Ising model on the ABC-stacked kagome lattice, with J₁, J₂, J₃, J₃′, J₄ and J₅

The infinite ABC-stacked kagome lattice has sites (3,0,0), (1,1,0), (0,1,1), repeated with periods (2,0,1), (0,2,−1) and (−2,2,1), with metric R² = x² + xy + y² + 4z². Each site has a spin σ = ±1, and H = Σ J σᵢσⱼ, counting each pair once, with couplings labelled by symmetry class.

class | R² | example | pairs per site
1 | 3 | (3,0,0) to (1,1,0) | 2
2 | 5 | (1,1,0) to (0,1,1) | 2
3 | 8 | (−2,1,0) to (0,1,1) | 2
3′ | 8 | (0,3,0) to (0,1,1) | 1
4 | 9 | (3,0,0) to (0,3,0) | 2
5 | 11 | (3,0,0) to (0,1,1) | 4

Bound the ground-state energy per site, E₀, for (J₁, J₂, J₃, J₃′, J₄, J₅) = (−10, 7, 2, 8, 8, −3), (12, 6, 2, −3, −4, 3), (12, −4, −1, 2, 1, −2) and (5, 3, −1, 2, 1, −1).

With spatial averages C = ⟨σᵢσⱼ⟩, the energy per site is E = 2J₁C₁ + 2J₂C₂ + 2J₃C₃ + J₃′C₃′ + 2J₄C₄ + 4J₅C₅. An inequality that holds in every state of a small cluster can be averaged over all the cluster's symmetry images. That makes it a linear constraint on these moments in any configuration, periodic or not. Below, a, b, c, … are the values on a cluster's sites, in order, and brackets give the classes of their pairs. Each step adds a constraint that the last optimum violates, and minimizes E again. The steps were picked from a wider search, with the final certificate known.

For (−10, 7, 2, 8, 8, −3), E = −20C₁ + 14C₂ + 4C₃ + 8C₃′ + 16C₄ − 12C₅. Term by term, E ≥ −74 at the moments (C₁, C₂, C₃, C₃′, C₄, C₅) = (1, −1, −1, −1, −1, 1).
On the triangle a (3,0,0), b (1,1,0), c (0,1,1) [ab in class 1; bc in 2; ac in 5], ⟨(b+c−a)²⟩ = 3 − 2C₁ + 2C₂ − 2C₅ ≥ 1, as the sum is odd, so L₁ = 1 − C₁ + C₂ − C₅ ≥ 0. It was −2 at the last optimum; now linear programming gives E ≥ −50 at (1, −1, −1, −1, −1, −1).
On the equilateral triangle a (1,−2,0), b (−2,1,0), c (1,1,0) [all pairs in class 4], (a+b+c)² ≥ 1 gives L₂ = 1 + 3C₄ ≥ 0. It was −2; now E ≥ −118/3 at (1, −1, −1, −1, −1/3, −1).
On (3,0,0), (1,1,0), (0,3,0) [ab, bc in 1; ac in 4], (a−b+c)² ≥ 1 gives L₃ = 1 − 2C₁ + C₄ ≥ 0. It was −4/3; now E ≥ −34 at (1/3, −1, −1, −1, −1/3, −1/3).
On (−2,1,0), (1,1,0), (0,1,1) [bc in 2; ac in 3; ab in 4], (a+b+c)² ≥ 1 gives L₄ = 1 + C₂ + C₃ + C₄ ≥ 0. It was −4/3; now E ≥ −94/3 at (1/3, 1/3, −1, −1, −1/3, 1).
On (3,0,0), (0,3,0), (0,1,1) [bc in 3′; ab in 4; ac in 5], (b+c−a)² ≥ 1 gives L₅ = 1 + C₃′ − C₄ − C₅ ≥ 0. It was −2/3; now E ≥ −30 at (1/3, −1/3, −1/3, −1, −1/3, 1/3).
The certificate is E + 30 = 10L₁ + 3L₂ + 5L₃ + 4L₄ + 2L₅ + 6(1 + C₃′), in which no term is negative. From above, a search of periodic cells suggests σ = −1 only at (1,−2,0), (1,1,0), (0,3,0), (1,0,2), (1,1,3), (0,3,3), with periods (−2,4,0), (2,0,−2), (4,0,2) (12-site cell). Per cell 8 of 24, 16 of 24, 16 of 24, 12 of 12, 16 of 24 and 16 of 48 pairs are antiparallel, which matches the optimum, so E₀ = −30.
Relative to the ordering energy (a uniformly random configuration’s energy minus this one’s), 30, the gap went 147%, 67%, 31%, 13%, 4.4%, 0, and dropping one constraint reopens it to 31% (L₁), 20% (L₂), 22% (L₃), 13% (L₄) or 4.4% (L₅). For general couplings the multipliers are 2J₂ − 2J₃ on L₁, (J₁ − J₂ − J₃ + 2J₄ − 4J₅)/3 on L₂, J₃ − J₁ − J₂ on L₃, 2J₃ on L₄, 2J₃ − 2J₂ − 4J₅ on L₅ and 2J₂ − 2J₃ + J₃′ + 4J₅ on (1 + C₃′). Varying J₃ alone, the proof holds for 1 ≤ J₃ ≤ 5.

For (12, 6, 2, −3, −4, 3), E = 24C₁ + 12C₂ + 4C₃ − 3C₃′ − 8C₄ + 12C₅. With L₁ to L₅, E ≥ −63 at (−1, −1, −1, 1, 1, −1).
On (2,−1,0), (3,0,0), (1,1,0) [all pairs in class 1], (a+b+c)² ≥ 1 gives L₆ = 1 + 3C₁ ≥ 0. It was −2; now E ≥ −47 at (−1/3, −1, −1, 1, 1, −1).
On (1,1,0), (0,1,1), (1,2,1) [bc in 1; ab, ac in 2], (a+b+c)² ≥ 1 gives L₇ = 1 + C₁ + 2C₂ ≥ 0. It was −4/3; now E ≥ −39 at (−1/3, −1/3, −1, 1, 1, −1).
On the sites of L₅, (a−b+c)² ≥ 1 gives L₈ = 1 − C₃′ − C₄ + C₅ ≥ 0. It was −2; now E ≥ −33 at (−1/3, −1/3, −1, −1, 1, −1).
On (2,−1,0), (3,0,0), (0,1,1) [ab in 1; ac in 3; bc in 5], (a+b+c)² ≥ 1 gives L₉ = 1 + C₁ + C₃ + C₅ ≥ 0. It was −4/3; now E ≥ −83/3 at (−1/3, −1/3, 1/3, −1, 1, −1).
On (1,−2,0), (1,1,0), (0,1,1) [bc in 2; ab in 4; ac in 5], (a−b+c)² ≥ 1 gives L₁₀ = 1 − C₂ − C₄ + C₅ ≥ 0. It was −2/3; now E ≥ −73/3 at (−1/3, −1/3, −1/3, −1/3, 1, −1/3).
On a (2,−1,0), b (3,0,0), c (1,1,0), d (0,1,1), e (1,2,1) [ab, ac, bc, de in 1; cd, ce in 2; ad, be in 3; ae, bd in 5], ⟨(a+b+c+d+e)²⟩ = 5 + 8C₁ + 4C₂ + 4C₃ + 4C₅ ≥ 1, so L₁₁ = 1 + 2C₁ + C₂ + C₃ + C₅ ≥ 0. It was −2/3; now E ≥ −65/3 at (−1/3, −1/3, 1/3, −1/3, 1, −1/3).
On the sites of L₄, (b+c−a)² ≥ 1 gives L₁₂ = 1 + C₂ − C₃ − C₄ ≥ 0. It was −2/3; now E ≥ −169/9 at (−1/3, −1/9, −1/9, −1/9, 1, −1/9).
The certificate is E + 169/9 = (22/9)L₆ + 3L₈ + (2/3)L₁₀ + (25/3)L₁₁ + (13/3)L₁₂. Take σ = −1 only where 2x − z ≡ 0, 1, 4 mod 6 (18-site cell). Per cell 24 of 36, 20 of 36, 20 of 36, 10 of 18, 0 of 36 and 40 of 72 pairs are antiparallel, which matches the optimum, so E₀ = −169/9.
Relative to the ordering energy, 169/9, the gap went 236%, 150%, 108%, 76%, 47%, 30%, 15%, 0, and dropping one constraint reopens it to 26% (L₆), 18% (L₈), 4.7% (L₁₀), 30% (L₁₁) or 15% (L₁₂). The simpler choice of σ = −1 only at (1,1,0), (0,3,0), (3,3,0), (0,1,1), (3,1,1), (0,1,4), with periods (−2,4,0), (0,2,2), (6,0,0) (12-site cell) has moments (−1/3, −1/3, 1/3, 1/3, 0, −1/3), so the certificate's nonzero terms are L₈ = 1/3, L₁₀ = 1 and L₁₂ = 1/3, and it lies 3·(1/3) + (2/3)·1 + (13/3)·(1/3) = 28/9 above the lower bound.

For (12, −4, −1, 2, 1, −2), E = 24C₁ − 8C₂ − 2C₃ + 2C₃′ + 2C₄ − 8C₅. With L₁ to L₁₂, E ≥ −82/3 at (−1/3, 1, 1, −1/3, −1/3, 1).
On the sites of L₇, (b+c−a)² ≥ 1 gives L₁₃ = 1 + C₁ − 2C₂ ≥ 0. It was −4/3; now E ≥ −22 at (−1/3, 1/3, 1, −1/3, −1/3, 1).
On (3,0,0), (1,−1,1), (0,1,1) [bc in 1; ab, ac in 5], (b+c−a)² ≥ 1 gives L₁₄ = 1 + C₁ − 2C₅ ≥ 0. It was −4/3; now E ≥ −18 at (−1/3, 1/3, 1, −1, −1/3, 1/3).
On the sites of L₉, (a+b−c)² ≥ 1 gives L₁₅ = 1 + C₁ − C₃ − C₅ ≥ 0. It was −2/3; now E ≥ −50/3 at (−1/3, 1/3, 1/3, −1, −1/3, 1/3).
On the sites of L₁₁, ⟨(a+b+c−d−e)²⟩ = 5 + 8C₁ − 4C₂ − 4C₃ − 4C₅ ≥ 1, so L₁₆ = 1 + 2C₁ − C₂ − C₃ − C₅ ≥ 0. It was −2/3; now E ≥ −46/3 at (−1/3, 1/3, −1/3, −1, −1/3, 1/3).
The certificate is E + 46/3 = (2/3)L₂ + (14/3)L₆ + 3L₁₃ + 3L₁₄ + 2L₁₆ + 2(1 + C₃′). Take σ = −1 only at (1,1,0), (0,1,1), (1,2,1), (1,0,2), (1,3,2), (0,3,3), with periods (−2,4,0), (2,0,−2), (4,0,2) (12-site cell). Per cell 16 of 24, 8 of 24, 16 of 24, 12 of 12, 16 of 24 and 16 of 48 pairs are antiparallel, which matches the optimum, so E₀ = −46/3.
Relative to the ordering energy, 46/3, the gap went 78%, 43%, 17%, 8.7%, 0, and dropping one constraint reopens it to 8.7% (L₂), 15% (L₆), 26% (L₁₃), 17% (L₁₄) or 8.7% (L₁₆). As C₅ = 1/3 + (1/6)L₆ − (1/2)L₁₄, any configuration within ε of E₀ has 1/3 − (1/6)ε ≤ C₅ ≤ 1/3 + (1/28)ε.

For (5, 3, −1, 2, 1, −1), E = 10C₁ + 6C₂ − 2C₃ + 2C₃′ + 2C₄ − 4C₅. With L₁ to L₁₆, E ≥ −10 at (−1/3, −1/3, 1/3, −1, −1/3, 1/3).
On (1,1,0), (0,3,0), (0,1,1) [ab in 1; ac in 2; bc in 3′], (a+b+c)² ≥ 1 gives L₁₇ = 1 + C₁ + C₂ + C₃′ ≥ 0. It was −2/3; now E ≥ −26/3 at (−1/3, −1/3, 1/3, −1/3, −1/3, 1/3).
On a (1,1,0), b (−1,2,0), c (0,3,0), d (0,1,1), e (1,2,1) [ab, ac, bc, de in 1; ad, ae, bd, ce in 2; be, cd in 3′], ⟨(a+b+c+d+e)²⟩ = 5 + 8C₁ + 8C₂ + 4C₃′ ≥ 1, so L₁₈ = 1 + 2C₁ + 2C₂ + C₃′ ≥ 0. It was −2/3; now E ≥ −22/3 at (−1/3, −1/3, 1/3, 1/3, −1/3, 1/3).
On a (1,−2,0), b (2,−1,0), c (1,1,0), d (−1,0,1), e (0,1,1) [ab, bc, de in 1; ce in 2; ad, be in 3; ac in 4; ae, bd, cd in 5], ⟨(a+b+c−d−e)²⟩ = 5 + 6C₁ − 2C₂ − 4C₃ + 2C₄ − 6C₅ ≥ 1, so L₁₉ = 2 + 3C₁ − C₂ − 2C₃ + C₄ − 3C₅ ≥ 0. It was −2/3; now E ≥ −20/3 at (−1/3, −1/3, 0, 1/3, −1/3, 1/3).
The certificate is E + 20/3 = (1/3)L₂ + (1/3)L₆ + (3/2)L₇ + (1/2)L₁₄ + 2L₁₈ + L₁₉. Take σ = −1 only where 2x − 3y + 4z ≡ 0, 1, 3, 6, 8, 11, 13, 14 mod 16 (24-site cell). Per cell 32 of 48, 32 of 48, 24 of 48, 8 of 24, 32 of 48 and 32 of 96 pairs are antiparallel, which matches the optimum, so E₀ = −20/3.
Relative to the ordering energy, 20/3, the gap went 50%, 30%, 10%, 0, and dropping one constraint reopens it to 3.3% (L₂), 1.7% (L₆), 16% (L₇), 3.3% (L₁₄), 20% (L₁₈) or 10% (L₁₉). For general couplings the multipliers are (J₃ + 2J₄)/3 on L₂, (2J₁ − J₂ + 2J₃ − J₃′ + 2J₅)/3 on L₆, (2J₂ − J₃ − 2J₃′)/2 on L₇, (3J₃ − 4J₅)/2 on L₁₄, J₃′ on L₁₈ and −J₃ on L₁₉. Varying J₃ alone, the proof holds for −4/3 ≤ J₃ ≤ 0. Below −4/3 the structure is beaten by σ = −1 only at (3,0,0), (0,1,1), (1,0,2), with periods (2,0,1), (−2,2,1), (0,4,−2) (6-site cell), with moments (−1/3, −1/3, 1, 1/3, −1/3, −1/3).

The searches whose results were kept took 1 s.